Weighted cluster bounds for the t–J model on the star lattice at n = 5/12

Spin-½ electrons move on an infinite two-dimensional lattice with sites A, B, C, D, E and F in each cell, and the operators c are projected so that no site is doubly occupied. Each cell's bonds, with the far end's cell offset in brackets, are of two types:
  α (in triangles): A–B, A–C, B–C, D–E, D–F, E–F
  β (between triangles): A–D, E–B(1,0), F–C(0,1)
Each site has three bonds.

  H = Σ_bonds [−t T_ij + J(S_i·S_j − (1/4) n_i n_j)],

with T_ij = Σ_σ (c†_iσ c_jσ + h.c.), n_i = n_i↑ + n_i↓ and S_i the spin at i. Here t = −1 and J = 0.4. There are n = 5/12 electrons per site, or 5/2 per cell, and e is the ground-state energy per site. How well do clusters of 2 to 10 sites bound e from below?

Bounds are rounded outwards (lower ones down, upper ones up). Unless stated otherwise, gaps and percentages come from the printed numbers.

Single bonds. Sharing each site's terms equally among its bonds writes H − μ Σ n_i, with μ = −3, as a sum of two-site operators h.
  α, 6 per cell: h = T_12 + 0.4 S_1·S_2 − 0.1 n_1 n_2 + (n_1 + n_2). With N = 0 to 2 electrons the lowest levels are 0, 0 and 1.6.
  β, 3 per cell: the same h as α.
A cell has ⟨Σ n_i⟩ = 2.5, so e ≥ [6 × (0) + 3 × (0) − 3 × 2.5]/6 = −1.2500.

Upper bounds come from trial states. Uncorrelated sites, filled at random, have energy −5/192. A Fermi sea with one fixed spin direction on each site (a net spin of 0.21 per site) gives e ≤ −0.6991. Separate strips holding 17/18 of the bonds, in matrix-product states of bond dimension 50, give e ≤ −0.6748. A gap is the distance from a lower bound to −0.6991, relative to the energy −5/192 + 0.6991 ≈ 0.6731 gained over the uncorrelated sites.

Anderson's clusters. Averaging a ground state over the lattice's symmetries keeps its energy and gives equivalent terms equal means. All sites are equivalent. So if a cluster operator h has the same total coefficient, for each type of term, as one cell of H − μ Σ n_i, then 6e − 2.5μ = ⟨h⟩, which is at least the lowest level λ of h over all sectors of particle number and Sᶻ. Each bound has its own best μ, and a cluster's means refer to a mixture of the lowest states of h with the right density. The table gives the lower bound on e when each total is shared equally, and when the shares are optimized. Sites are named by position, so B10 is site B of cell (1,0).
row | sites | shape | bonds | largest sector | equal weights | optimized | gap | seconds
(a) | A00 B00 D00 | path | 1α 1β | 6 | −1.1507 | −1.1051 | 60% | <0.1
(b) | A00 B00 C00 D00 | triangle, one dangling site | 3α 1β | 12 | −0.8509 | −0.8123 | 17% | <0.1
(c) | A00 D00 E00 F00 C01 | triangle, two dangling sites | 3α 2β | 30 | −0.8627 | −0.7978 | 15% | 0.1
(d) | A00 B00 C00 D00 E00 F00 | two triangles | 6α 1β | 90 | −0.8250 | −0.7541 | 8.2% | 0.1
(e) | A00 D00 E00 F00 C01 B10 | triangle, three dangling sites | 3α 3β | 90 | −0.8296 | −0.7562 | 8.5% | <0.1
(f) | A00 B00 C00 D00 E00 F00 C01 | two triangles, one dangling site | 6α 2β | 210 | −0.8127 | −0.7511 | 7.7% | 0.7
(g) | A00 B00 C00 D00 E00 F00 C01 B10 | two triangles, two dangling sites | 6α 3β | 560 | −0.7865 | −0.7411 | 6.2% | 0.8
(h) | A00 B00 C00 D00 E00 F00 A01 B01 C01 | three triangles | 9α 2β | 1680 | −0.8059 | −0.7441 | 6.7% | 2
(i) | A00 D00 E00 F00 A01 B01 C01 D01 B10 | two triangles, three dangling sites | 6α 4β | 1680 | −0.8158 | −0.7410 | 6.2% | 3
(j) | A00 B00 C00 D00 E00 F00 A01 B01 C01 B10 | three triangles, one dangling site | 9α 3β | 4200 | −0.7785 | −0.7358 | 5.5% | 5
(k) | A01 D01 E01 F01 C02 F10 A11 B11 C11 D11 | two triangles, four dangling sites | 6α 5β | 4200 | −0.8281 | −0.7386 | 5.9% | 4
With equal weights (c), (h), (i) and (k) each lose to some smaller cluster. Optimized, (d) with 6 sites beats every equal-weight row. At equal size, optimized (i) beats (h) despite having fewer bonds.

Number the sites as listed, from 1. Row (a) has bonds α 12, β 13. Its optimized weights, at μ = −1.13, round to
  h = 6 T_12 + 3 T_13 + 2.4 S_1·S_2 + 1.2 S_1·S_3 − 0.6 n_1 n_2 − 0.3 n_1 n_3 + 4.24 n_1 + 2.53 n_2 + 0.01 n_3.
With 0, 1, 2, … electrons the lowest levels are about 0.00, −3.804, −3.809, 3.94. The proved minimum gives e ≥ [−3.8090 − 1.13 × 2.5]/6 ≥ −1.1057. A separate certificate, not shown, has less rounded coefficients, and its own minimum over all particle numbers gives −1.1051.

Row (c) has bonds α 23 24 34, β 12 45. Its optimized weights, at μ = −0.66, round to
  h = 3.48(T_23 + T_34)/2 + 2.52 T_24 + 3(T_12 + T_45)/2 + 1.03(S_2·S_3 + S_3·S_4)/2 + 1.37 S_2·S_4 + 1.2(S_1·S_2 + S_4·S_5)/2 − 0.24(n_2 n_3 + n_3 n_4)/2 − 0.36 n_2 n_4 − 0.3(n_1 n_2 + n_4 n_5)/2 − 0.16(n_1 + n_5)/2 + 3.46(n_2 + n_4)/2 + 0.66 n_3.
The levels are about 0.00, −1.98, −3.137, −3.134, −2.50, 1.74. The proved minimum gives e ≥ [−3.1368 − 0.66 × 2.5]/6 = −0.7978.

Row (d) has bonds α 12 13 23 45 46 56, β 14. Its optimized weights, at μ = −0.86, round to
  h = 4.77(T_12 + T_13 + T_45 + T_46)/4 + 1.23(T_23 + T_56)/2 + 3 T_14 + 1.28(S_1·S_2 + S_1·S_3 + S_4·S_5 + S_4·S_6)/4 + 1.12(S_2·S_3 + S_5·S_6)/2 + 1.2 S_1·S_4 + 0.46(n_1 n_2 + n_1 n_3 + n_4 n_5 + n_4 n_6)/4 − 1.06(n_2 n_3 + n_5 n_6)/2 − 0.3 n_1 n_4 + 2.85(n_1 + n_4)/2 + 2.31(n_2 + n_3 + n_5 + n_6)/4.
The levels are about 0.00, −2.373, −2.377, −2.378, −2.377, −1.46, 2.52. The proved minimum gives e ≥ [−2.3777 − 0.86 × 2.5]/6 ≥ −0.7547. A separate certificate with less rounded coefficients gives −0.7541.

Row (g) has bonds α 12 13 23 45 46 56, β 14 58 67. In its certificate, at μ = −0.99, h is the sum over rows of the coefficient times the average of the operators.
operators | equal share | mean at equal shares (uncertified) | optimized coefficient, rounded
T_ij on α bonds, total 6:
  T_12, T_13 | 1/3 | −0.33 | 1.75
  T_23 | 1/6 | −0.86 | 0.59
  T_45, T_46 | 1/3 | −0.39 | 2.64
  T_56 | 1/6 | −0.50 | 1.02
T_ij on β bonds, total 3:
  T_14 | 1/3 | −0.66 | 1.59
  T_58, T_67 | 2/3 | −0.61 | 1.41
S_i·S_j on α bonds, total 2.4:
  S_1·S_2, S_1·S_3 | 1/3 | 0.05 | 1.26
  S_2·S_3 | 1/6 | 0.03 | 0.6
  S_4·S_5, S_4·S_6 | 1/3 | 0.02 | 0.09
  S_5·S_6 | 1/6 | 0.04 | 0.45
n_i n_j on α bonds, total −0.6:
  n_1 n_2, n_1 n_3 | 1/3 | 0.21 | −0.12
  n_2 n_3 | 1/6 | 0.14 | −0.29
  n_4 n_5, n_4 n_6 | 1/3 | 0.16 | −0.04
  n_5 n_6 | 1/6 | 0.16 | −0.15
S_i·S_j on β bonds, total 1.2:
  S_1·S_4 | 1/3 | −0.04 | 0.38
  S_5·S_8, S_6·S_7 | 2/3 | −0.0008 | 0.82
n_i n_j on β bonds, total −0.3:
  n_1 n_4 | 1/3 | 0.07 | 0.31
  n_5 n_8, n_6 n_7 | 2/3 | 0.004 | −0.61
n_i, total 5.94:
  n_1 | 1/8 | 0.42 | 0.87
  n_2, n_3 | 1/4 | 0.57 | 1.13
  n_4 | 1/8 | 0.41 | 1.08
  n_5, n_6 | 1/4 | 0.47 | 2.17
  n_7, n_8 | 1/4 | 0.21 | 0.69
The levels are about 0.00, −1.45, −1.967, −1.972, −1.974, −1.79, −1.40, 0.20, 3.63. The proved minimum gives e ≥ [−1.9743 − 0.99 × 2.5]/6 ≥ −0.7416. A separate certificate with less rounded coefficients gives −0.7411. Equal weights let ⟨T_12⟩ exceed ⟨T_23⟩ by 0.53, and the optimum brings both to about −0.37.

Reweighting (g) gains 0.0454, or 52% of its gap at equal weights. By the unrounded bounds of separate runs, reweighting only n_i gives 54% of that gain, only T_ij gives 23%, only n_i n_j gives 22% and only S_i·S_j gives 13%. Reweighting all but n_i gives 87%, all but T_ij gives 82%, all but n_i n_j gives 98% and all but S_i·S_j gives 97%.

The gap 0.0420 of (g) splits among the terms of H by the difference of their uncertified means:
term | coefficient per site | mean in the bound | in the best trial state | part of the gap
T_ij on α bonds | 1 | −0.3673 | −0.3696 | −0.002
T_ij on β bonds | 0.5 | −0.7109 | −0.6591 | 0.026
S_i·S_j on α bonds | 0.4 | 0.0076 | 0.0349 | 0.011
n_i n_j on α bonds | −0.1 | 0.1377 | 0.1395 | −0.0002
S_i·S_j on β bonds | 0.2 | −0.0259 | 0.0163 | 0.008
n_i n_j on β bonds | −0.05 | 0.0493 | 0.0650 | −0.001

Result: −0.7358 ≤ e ≤ −0.6991, a gap of 5.5%. The lower bound comes from row (j), by a separate certificate that is not shown.